An image state outside a metal in a pressing field

The image charge is 1, and its plane lies β = 3 behind the wall, so v = 0.25/(z + 3). In atomic units H = −½ d²/dz² + V on the continuum z > 0, with a hard wall at 0 and V = −v + 0.01z. Enclose E, the second level.

Bounds are rounded outwards (lower ones down, upper ones up), and coefficients so as to lower each tangent and raise the parabola. Gaps and percentages come from the printed numbers.

Near 0, v ≈ 1/12 − (1/36)z, and far out v ≈ 0.25/z − 0.75/z². Since V ≥ −0.25/z, the Coulomb level with one node, n = 2, gives E ≥ −0.25²/(2·2²) = −1/128. V is convex in 1/z, so it lies above its tangent at z = 6.7, 0.126 − 0.5682/z. Hence E ≥ 0.126 − 0.5682²/(2·2²) ≥ 0.0856. V is concave in z², so it lies below the parabola 0.0234 + 0.000574z² that touches at z = 10. Its frequency is ω = √0.001148, so E ≤ 0.0234 + 3.5ω ≤ 0.142.

Some values, each from the unrounded v:
z | z·v | V | tangent | parabola
0.3 | 0.0227 | −0.0728 | −1.77 | 0.0235
1 | 0.0625 | −0.0525 | −0.442 | 0.0240
2 | 0.100 | −0.0300 | −0.158 | 0.0257
5 | 0.156 | 0.0188 | 0.0124 | 0.0378
7 | 0.175 | 0.0450 | 0.0448 | 0.0515
10 | 0.192 | 0.0808 | 0.0692 | 0.0808
20 | 0.217 | 0.189 | 0.0976 | 0.253
50 | 0.236 | 0.495 | 0.115 | 1.46

Temple's E ≥ ⟨H⟩ − variance/(ρ − ⟨H⟩) needs a floor ρ under all but two levels. The tangent at z = 9, with n = 3, gives 0.1747 − 0.9507²/(2·3²) ≥ 0.1244, which is below E. Counting nodes in a staircase below V gives ρ = 0.1823.

Lehmann's and Ritz's bounds from z (1 + αz)exp(−αz), with a geometric sequence of α chosen afresh in each row. The moments (uncertified) are Ritz's, and the variance is that of the mixture with the highest Temple bound. Gaps are relative to the last ⟨v⟩.
functions | first α | ratio | ⟨z⟩ | ⟨v⟩ | variance | lower | upper | gap/⟨v⟩ | seconds, given the α
2 | 0.28 | 1.3 | 12.0 | 0.0206 | 8.6e-4 | 0.117 | 0.137 | 0.85 | 0.01
3 | 0.39 | 1.2 | 10.0 | 0.0232 | 1.8e-4 | 0.1253 | 0.1286 | 0.14 | 0.01
4 | 0.4 | 1.3 | 9.79 | 0.0234 | 8.2e-5 | 0.1264 | 0.1279 | 0.064 | 0.01
6 | 0.5 | 1.2 | 9.58 | 0.0236 | 1.2e-5 | 0.12720 | 0.12738 | 0.0076 | 0.02
9 | 0.3 | 1.2 | 9.56 | 0.0236 | 1.7e-6 | 0.1273239 | 0.1273302 | 2.7e-4 | 0.03
13 | 0.2 | 1.2 | 9.56 | 0.0236 | 6.3e-8 | 0.12732784 | 0.12732855 | 3.0e-5 | 0.03
18 | 0.1 | 1.2 | 9.56 | 0.0236 | 6.0e-10 | 0.127328442 | 0.127328453 | 4.7e-7 | 0.04

So 0.127328442 ≤ E ≤ 0.127328453. Half of the variance comes from z < 17 with two functions, and from z < 26 with 18. Relative to ⟨v⟩, the earlier lower bounds fall short of the best upper one by 573% (Coulomb) and 177% (tangent).

Some low levels:
level | tangent | parabola | lower | upper
1 | 0.03549 | 0.0628 | 0.053906 | 0.053908
2 | 0.0856 | 0.142 | 0.127328 | 0.127329
3 | 0.1244 | 0.2026 | 0.184172 | 0.184188
4 | 0.1578 | 0.2548 | 0.23323 | 0.23334